Two-sided Dirac bounds for a muon bound to a uniformly charged Cr nucleus

In the continuum in three dimensions (ħ = c = 1, unit mass), the radial Dirac equations are G′ + κG/r = (1 + E − V)F and F′ − κF/r = (1 − E + V)G, with V = −0.175(3 − r²/5.76)/4.8 for r < 2.4 and −0.175/r beyond. This models a fixed nucleus with Z = 24, with rounded parameters and no other forces, and mc² is taken as 105.7 MeV. Bound the lowest level above −1 for κ = −1 (1s1/2), κ = −2 (2p3/2) and κ = 1 (2p1/2). Errors are relative to the binding energy 1 − E.

Bounds are rounded outwards (lower ones down, upper ones up). Errors come from the printed numbers.

Eliminating F shows that Q = ∫[(G′ + κG/r)²/(1 + E − V) + (1 − E + V)G²] dr vanishes on an eigenfunction. Its denominator is positive for E > −1, as V ≤ 0. Completing the square with any guess y(r) for −F/G gives Q ≥ ∫(1 + y²)(L − E)G² dr, where L = V + (1 − y² + y′ − 2κy/r)/(1 + y²). So E ≥ inf L. Since Q falls as E rises, any G with Q < 0 at a trial energy under 1 puts a level below it (Talman's minimax). Averages are taken in G². From a simple start, and with coefficients from convex optimization, each step adds the term that does best and can be rounded and proved in interval arithmetic, with near ties going to the shorter formula. A few of the others, picked by rank, are compared with it, using unrounded and uncertified optima. The tables give L at a few radii, the lower bound's error, and the time to round and prove it. Errors are measured from the middle of a validated node count's interval.

Take κ = −1 (1s1/2). As V ≥ −0.175/r, E ≥ √(1 − 0.175²) ≥ 0.9845 (9.4%).
1. With y = 0.0882, L = V + (0.99222076 + 0.1764/r)/1.00777924 ≥ 0.9845, tightest at r = ∞.
2. Adding r/√(1 + r²) removes 37% of the error. That gain would be 61% as large with e^(−r) and under 1% with r/(4 + r²). The constant drops out. With y = 0.086r/√(1 + r²), y′ + 2y/r = 0.086(3 + 2r²)/(1 + r²)^(3/2) and L ≥ 0.98499, tightest at r ≈ 6.4.
A node count gives 0.98583123 < E < 0.98583124.
step | L(1) | L(4.2) | L(8.3) | L(14) | L(30) | error | time
1 | 1.0566 | 0.9846 | 0.9846 | 0.9846 | 0.9846 | 9.4% | 10 ms
2 | 1.04105 | 0.98506 | 0.98501 | 0.98509 | 0.98519 | 5.9% | 50 ms
G = r e^(−0.16r) has ⟨V⟩ ≈ −0.0267865 and ⟨0.16²/(1.98594 − V)⟩ ≈ 0.0127202, whose sum is below −0.01406, so E ≤ 0.98594 (0.77%). G = r e^(−0.167√(r² + 4)) has ⟨V⟩ ≈ −0.026641105 and ⟨(0.167r/√(4 + r²))²/(1.9858324 − V)⟩ ≈ 0.012473448, whose sum is below −0.0141676, so E ≤ 0.9858324 (0.0082%). The Schrödinger equation gives about 0.9858919, rest mass included, which these bounds exclude even without the node count.

Take κ = −2 (2p3/2). As V ≥ −0.175/r, E ≥ √(1 − (0.175/2)²) ≥ 0.99616451 (0.018%).
1. With y = 0.0438341, y′ + 4y/r = 0.1753364/r and L ≥ 0.99616451, tightest at r = ∞.
A node count gives 0.9961651945 < E < 0.9961651946.
step | L(7) | L(16) | L(27) | L(41) | L(70) | error | time
1 | 0.99616453 | 0.99616452 | 0.99616452 | 0.99616452 | 0.99616452 | 0.018% | 20 ms
G = r² e^(−0.088r) has ⟨V⟩ ≈ −0.00769931390 and ⟨0.088²/(1.99616524 − V)⟩ ≈ 0.00386455139, whose sum is below −0.00383476, so E ≤ 0.99616524 (0.0012%).

Take κ = 1 (2p1/2).
1. With y = −1.424/r + 0.042, y′ − 2y/r = 4.272/r² − 0.084/r and L ≥ 0.99601, tightest at r ≈ 21.
2. Adding r/(1 + r) removes 96% of the error. That gain would be 99% as large with r/(25 + r²). With y = −1.267/r − 0.1889 + 0.232918r/(1 + r), y′ − 2y/r = 3.801/r² + 0.3778/r − 0.232918(1 + 2r)/(1 + r)² and L ≥ 0.9961323, tightest at r ≈ 20 and ∞.
3. Adding r/√(25 + r²) removes 56% of the error. That gain would be 98% as large with r/(5 + r). With y = −1.24/r − 0.21926 + 0.2595r/(1 + r) + 0.003763r/√(25 + r²), y′ − 2y/r = 3.72/r² + 0.43852/r − 0.2595(1 + 2r)/(1 + r)² − 0.003763(25 + 2r²)/(25 + r²)^(3/2) and L ≥ 0.9961348, tightest at r ≈ 20 and ∞.
A node count gives 0.9961367555 < E < 0.9961367556.
step | L(7) | L(16) | L(26) | L(41) | L(70) | error | time
1 | 0.99748 | 0.99607 | 0.99603 | 0.99612 | 0.99623 | 3.3% | 70 ms
2 | 0.9961918 | 0.9961329 | 0.9961327 | 0.9961336 | 0.9961338 | 0.12% | 0.2 s
3 | 0.9961354 | 0.9961350 | 0.9961350 | 0.9961353 | 0.9961354 | 0.051% | 0.3 s
G = r² e^(−0.089r) has ⟨V⟩ ≈ −0.0077867760 and ⟨(3/r − 0.089)²/(1.99613705 − V)⟩ ≈ 0.0039238242, whose sum is below −0.00386295, so E ≤ 0.99613705 (0.0076%). G = r^1.98 e^(−0.0879r) has ⟨V⟩ ≈ −0.00776817044 and ⟨(2.98/r − 0.0879)²/(1.99613681 − V)⟩ ≈ 0.00390497395, whose sum is below −0.00386319, so E ≤ 0.99613681 (0.0014%).

Without the node counts, the best bounds above put E(−2) − E(−1) between 1.092 and 1.182 MeV, and E(1) − E(−2) between −0.00322 and −0.00292 MeV, which fixes the sign of this spin–orbit splitting.